A one-dimensional mixture of two Bose gases and one Fermi gas with contact repulsion

Spinless particles fill an infinite line, with ħ = 1, total density 1 and pair potentials λc δ(x − x′). We bound the ground-state energy per particle, E, at λ = 0.02, 0.2, 1 and 2.

Species | Density | Mass | c with A | c with B | c with C
A (boson) | 0.6 | 1 | 8 | 5 | 0
B (boson) | 0.2 | 1.25 | 5 | 3 | 3
C (fermion) | 0.2 | 5 | 0 | 3 | –

Bounds on E and e(γ) are rounded outwards (lower ones down, upper ones up). Gaps come from the printed numbers.

A Lieb–Liniger gas of density n, inverse mass μ and coupling g has the energy density μn³e(γ)/2, with γ = g/(μn). Here e rises from γ at weak coupling to π²/3, and is enclosed from its integral equation, at the unrounded γ. The lowest state of any symmetry is bosonic, so this is a lower bound for any set of species that share μ and g. Split H into such pieces, where the μ's of those that hold a species add to at most its 1/mass, and the g's of those that hold a pair to at most its λc. The pieces' energies add to a lower bound. Like fermions never meet, so their coupling counts as ∞.

λ | Piece | n | μ | g | γ | e(γ) ≥ | Energy
0.02 | AB | 0.8 | 0.44 | 0.06 | 0.170 | 0.1424 | 0.01604
0.02 | A | 0.6 | 0.56 | 0.1 | 0.298 | 0.2344 | 0.01418
0.02 | C | 0.2 | 0.2 | ∞ | ∞ | 3.289 | 0.00263
So E ≥ 0.0328. Unused coupling: AB 0.04, BC 0.06.
0.2 | AB | 0.8 | 0.49 | 0.6 | 1.53 | 0.8746 | 0.10971
0.2 | A | 0.6 | 0.51 | 1 | 3.27 | 1.420 | 0.07821
0.2 | C | 0.2 | 0.2 | ∞ | ∞ | 3.289 | 0.00263
So E ≥ 0.1905. Unused coupling: AB 0.4, BC 0.6.
1 | AB | 0.8 | 0.67 | 3 | 5.60 | 1.861 | 0.3192
1 | A | 0.6 | 0.33 | 5 | 25.3 | 2.827 | 0.1008
1 | C | 0.2 | 0.2 | ∞ | ∞ | 3.289 | 0.0026
So E ≥ 0.422. Unused coupling: AB 2, BC 3.
2 | AB | 0.8 | 0.8 | 6 | 9.38 | 2.264 | 0.4637
2 | A | 0.6 | 0.2 | 10 | 83.3 | 3.137 | 0.0678
2 | C | 0.2 | 0.2 | ∞ | ∞ | 3.289 | 0.0026
So E ≥ 0.534. Unused coupling: AB 4, BC 6.

From above, a group of species shares one Lieb–Liniger wavefunction, with μ averaged over its particles and g over its pairs. Groups that overlap are independent, and add the mean field λc n n′ for each two of their species. Separate domains divide the line; n is then the density inside one, and its energy is weighted by its share.

λ | Group | Domain (share) | n | μ | g | γ | e(γ) ≤ | Energy
0.02 | A | 1 (0.84) | 5/7 | 1 | 0.16 | 0.224 | 0.1823 | 0.02790
0.02 | C | 1 (0.84) | 5/21 | 0.2 | ∞ | ∞ | 3.290 | 0.00373
0.02 | B | 2 (0.16) | 1.25 | 0.8 | 0.06 | 0.0600 | 0.05400 | 0.00675
So E ≤ 0.0384.
0.2 | A | 1 (0.82) | 30/41 | 1 | 1.6 | 2.19 | 1.1134 | 0.17883
0.2 | C | 1 (0.82) | 10/41 | 0.2 | ∞ | ∞ | 3.2899 | 0.00391
0.2 | B | 2 (0.18) | 10/9 | 0.8 | 0.6 | 0.675 | 0.46879 | 0.04630
So E ≤ 0.2291.
1 | A | 1 (0.8) | 0.75 | 1 | 8 | 10.7 | 2.356 | 0.3976
1 | C | 1 (0.8) | 0.25 | 0.2 | ∞ | ∞ | 3.290 | 0.0041
1 | B | 2 (0.2) | 1 | 0.8 | 3 | 3.75 | 1.532 | 0.1226
So E ≤ 0.525.
2 | A | 1 (0.78) | 10/13 | 1 | 16 | 20.8 | 2.743 | 0.4869
2 | C | 1 (0.78) | 10/39 | 0.2 | ∞ | ∞ | 3.290 | 0.0043
2 | B | 2 (0.22) | 10/11 | 0.8 | 6 | 8.25 | 2.170 | 0.1435
So E ≤ 0.635.

Method | λ = 0.02 | λ = 0.2 | λ = 1 | λ = 2
E ≥, pieces of one species (0.02 s per λ) | 0.0265 | 0.1436 | 0.281 | 0.319
E ≥, pieces of up to two species (0.06 s) | 0.0328 | 0.1905 | 0.422 | 0.534
E ≥, pieces of up to three species (0.04 s) | 0.0328 | 0.1905 | 0.422 | 0.534
E ≤, all independent | 0.0410 | 0.2878 | 1.002 | 1.760
E ≤, one group | 1.3160 | 1.3160 | 1.316 | 1.316
E ≤, all apart | 0.0764 | 0.3655 | 0.795 | 0.958
E ≤, best grouping | 0.0384 | 0.2291 | 0.525 | 0.635
best gap/upper bound | 15% | 17% | 20% | 16%